Weighted clusters for a compass–Γ-type model on a six-coordinated trigonal net, K = (−1, −1), Γ = 1

Spins 1/2 with Pauli matrices σ = (X, Y, Z) sit on an infinite six-coordinated trigonal net. Its 3D cell has three sites (A1 to A3), and A1(1,0,0) is A1 shifted by (1,0,0) cells. Each cell's nine bonds form two symmetry classes:
class 1, K₁ = −1: x-bonds A1–A1(1,0,0), A2–A2(0,1,0), A3–A3(0,0,1) (making chains)
class 2, K₂ = −1: y-bonds A1–A2, A1–A2(1,−1,0), A1–A3, A1–A3(1,0,−1), A2–A3, A2–A3(0,1,−1) (making sheets)
H = Σ K σᵞᵢσᵞⱼ + Γ Σ (σᵅᵢσᵝⱼ + σᵝᵢσᵅⱼ) counts each bond once, with Γ = 1. Here γ is the bond's own axis, and α and β are the other two. Bound the ground-state energy per site, e.

Bounds are rounded outwards (lower ones down, upper ones up). Unless stated otherwise, gaps and percentages come from the printed numbers.

Let k₁, k₂ be the means of ⟨σᵞσᵞ⟩ over each class and g₁, g₂ those of ⟨σᵅσᵝ + σᵝσᵅ⟩ over each class. Then e = −k₁ − 2k₂ + g₁ + 2g₂. One bond is diagonal in Bell states, with levels 1, 1, −3, 1. Term by term, e ≥ −3 × 3 = −9.0000.

Any state bounds e from above. These repeat a unit along the given cell vectors, perhaps with commuting or disjoint gates on top, so that interval arithmetic can evaluate them on the infinite lattice.
optimized unit | repeated by | e ≤
three unentangled spins | (1,0,0) (0,1,0) (0,0,1) | −3 + 10⁻⁶
three spins with 9 commuting gates exp(−iθSᶻSᶻ), one a bond, in local axes | (1,0,0) (0,1,0) (0,0,1) | −3.4438
one 12-site cluster | (1,1,−2) (1,−1,0) (0,1,1) | −3.3220
one 12-site cluster joined by one 4-site, two 3-site and one 2-site gate | (1,1,−2) (1,−1,0) (0,1,1) | −3.4929

For Anderson's cluster bound, spread one cell's total couplings, −3 for k₁, −6 for k₂, 3 for g₁ and 6 for g₂, over the matching terms in a cluster, to make an operator W. Averaged over its symmetry copies, ⟨W⟩ = 3e in the ground state, so e ≥ λ/3 for its lowest eigenvalue λ. The weights can be tuned, and other terms added with weights that cancel over equivalent places, since neither changes that average. These are four of 28 clusters tried with tuned weights, each the best trade-off of bound and simplicity in its size range, except II, picked as a weaker contrast:
I, A1 with five of its six neighbours: A1, A1(−1,0,0), A2(1,−1,0), A3(1,0,−1), A2, A3
II, a class-2 triangle with three of its twelve neighbours: A1, A2, A3, A1(−1,0,0), A2(0,−1,0), A3(0,0,−1)
III, A1 with its six neighbours: A1, A1(1,0,0), A1(−1,0,0), A2, A3, A2(1,−1,0), A3(1,0,−1)
IV, A1 with its six neighbours and four further sites: A1, A1(1,0,0), A1(−1,0,0), A2, A3, A2(1,−1,0), A3(1,0,−1), A2(1,0,0), A2(0,−1,0), A3(1,0,0), A3(0,0,−1)

The table has certified lower bounds on e, with the number of free weights in brackets. The gap is from a row's best bound to the best trial state's energy, relative to that energy's magnitude, 3.4929.
cluster | sites | bonds by class | equal weights | tuned weights | added pair terms | added four-site terms | gap | seconds
I | 6 | 1+6 | −5.3744 | −4.3723 (6) | −4.1108 (39) | not run | 18% | 0.4
II | 6 | 3+6 | −4.4992 | none free | none free | none free | 29% | <0.1
III | 7 | 2+6 | −4.5601 | −3.9984 (2) | −3.8210 (16) | not run | 9.4% | 0.3
IV | 11 | 6+12 | −4.1518 | −3.9037 (8) | −3.7145 (64) | not run | 6.3% | 41
On IV, tuned weights close 38% of the gap from −4.1518 and added pair terms 29%.

Number the sites of IV from 1 to 11. Each row's terms share its weight evenly.
for | terms | equal weight | mean in a ground state of that W | tuned weight
k₁ | 1–2, 1–3 | −1 | 0.350 | −2.3
k₁ | 4–9, 5–11, 6–8, 7–10 | −2 | 0.464 | −0.7
k₂ | 1–4, 1–5, 1–6, 1–7 | −2 | 0.450 | −4.8
k₂ | 2–8, 2–10, 3–9, 3–11 | −2 | 0.575 | −0.7
k₂ | 4–5, 6–7 | −1 | 0.586 | −0.4
k₂ | 8–10, 9–11 | −1 | 0.539 | −0.1
g₁ | 1–2, 1–3 | 1 | −0.781 | 2.3
g₁ | 4–9, 5–11, 6–8, 7–10 | 2 | −1.000 | 0.7
g₂ | 1–4, 1–5, 1–6, 1–7 | 2 | −0.715 | 4.7
g₂ | 2–8, 2–10, 3–9, 3–11 | 2 | −0.951 | 0.6
g₂ | 4–5, 6–7 | 1 | −1.022 | 0.5
g₂ | 8–10, 9–11 | 1 | −0.865 | 0.2
Equal weights let g₂ be −1.022 on 4–5 but −0.715 on the equivalent 1–4. Tuning gives these two terms the weights 0.25 and 1.2, and both means become −0.830 in a mixture of the tuned W's lowest states. With these rounded weights, interval Cholesky factorization proves W ≥ −11.7128, so e ≥ −3.9043. The table's −3.9037 comes from a separate certificate, with the weights tuned to seven decimals.

That optimum still tells apart operators that the lattice makes equivalent. Added terms equalize the sets (a), (b) and (c) in turn, each the best of up to four tried, using 15 of the 56 further free weights.
set | added terms | mean just before its turn | weight
(a) | X₁Y₄, X₁Y₅, X₁Y₆, X₁Y₇ | 0.109 | −1.07
(a) | Y₁X₄, Y₁X₅, Y₁X₆, Y₁X₇ | 0.109 | −0.92
(a) | X₂Y₈, X₂Y₁₀, X₃Y₉, X₃Y₁₁ | 0.245 | 0.58
(a) | Y₂X₈, Y₃X₉, Y₂X₁₀, Y₃X₁₁ | 0.236 | 0.59
(a) | X₄Y₅, Y₄X₅, X₆Y₇, Y₆X₇ | 0.158 | 0.97
(a) | X₈Y₁₀, X₉Y₁₁, Y₈X₁₀, Y₉X₁₁ | 0.207 | −0.15
(b) | Y₁Z₄, Y₁Z₅, Y₁Z₆, Y₁Z₇ | −0.122 | 0.3
(b) | Z₁Y₄, Z₁Y₅, Z₁Y₆, Z₁Y₇ | −0.076 | 1.09
(b) | Y₂Z₈, Y₂Z₁₀, Y₃Z₉, Y₃Z₁₁ | −0.209 | −0.41
(b) | Z₂Y₈, Z₃Y₉, Z₂Y₁₀, Z₃Y₁₁ | −0.195 | −0.18
(b) | Y₄Z₅, Z₄Y₅, Y₆Z₇, Z₆Y₇ | −0.184 | −0.96
(b) | Y₈Z₁₀, Y₉Z₁₁, Z₈Y₁₀, Z₉Y₁₁ | −0.216 | 0.16
(c) | Y₁Z₈, Y₁Z₉, Y₁Z₁₀, Y₁Z₁₁ | −0.306 | 1.23
(c) | Z₁Y₈, Z₁Y₉, Z₁Y₁₀, Z₁Y₁₁ | −0.274 | 0.23
(c) | Y₂Z₆, Y₂Z₇, Y₃Z₄, Y₃Z₅ | −0.315 | 0.37
(c) | Z₃Y₄, Z₃Y₅, Z₂Y₆, Z₂Y₇ | −0.411 | −0.77
(c) | Y₄Z₁₁, Y₅Z₉, Y₆Z₁₀, Y₇Z₈ | −0.369 | −1.15
(c) | Z₇Y₈, Z₅Y₉, Z₆Y₁₀, Z₄Y₁₁ | −0.319 | 0.09
The twelve earlier weights are now −2.31, −0.69, −4.8, 0, −1.16, −0.04, 2.48, 0.52, 5.45, 0.42, 0.09, 0.04. With this rounding, W ≥ −11.4878, so e ≥ −3.8293, a gain of 0.075. With unrounded weights, the three steps bring 28%, 31% and 41% of the gain. The table's −3.7145 comes from a separate certificate, with all 64 free weights tuned to seven decimals.

The best lower bound is the table's entry for IV with added pair terms, whose certificate isn't printed. So −3.7145 ≤ e ≤ −3.4929, which is 0.4929 to 0.7145 below the unentangled state's −3. Diagonalizing 15 sites with periods (1,0,1) (1,−1,−1) (0,2,−1) gives an uncertified −3.5650.
uncertified mean | optimum of cluster IV | best trial state | difference × coefficient in e
k₁ | 0.3424 | 0.3706 | −0.0282
k₂ | 0.4974 | 0.4066 | 0.1816
g₁ | −0.8379 | −0.7427 | 0.0952
g₂ | −0.7697 | −0.7833 | −0.0272
The last column adds up to 0.2214, which differs from cluster IV's gap of 0.2216 owing to rounding.

Retuning cluster III, without added terms, at other values of Γ gives these bounds, beside its uncertified means:
Γ | e ≥ | k₁ | k₂ | g₁ | g₂
0.25 | −2.4396 | 0.30 | 0.87 | −1.01 | −0.29
0.5 | −2.8850 | 0.38 | 0.76 | −0.96 | −0.50
0.75 | −3.4100 | 0.44 | 0.65 | −0.91 | −0.66
1.25 | −4.6888 | 0.34 | 0.33 | −1.05 | −0.95
1.5 | −5.4382 | 0.36 | 0.27 | −1.05 | −0.99
2 | −6.9675 | 0.34 | 0.23 | −1.07 | −1.00
Used as a trial state at another Γ, the original ground state has energy e + (g₁ + 2g₂)(Γ − 1), which can't be below that row's bound. Since e ≤ −3.4929, Γ = 2 gives g₁ + 2g₂ ≥ (−6.9675 + 3.4929)/1 ≥ −3.475 and Γ = 0.25 gives g₁ + 2g₂ ≤ (−2.4396 + 3.4929)/(−0.75) ≤ −1.404.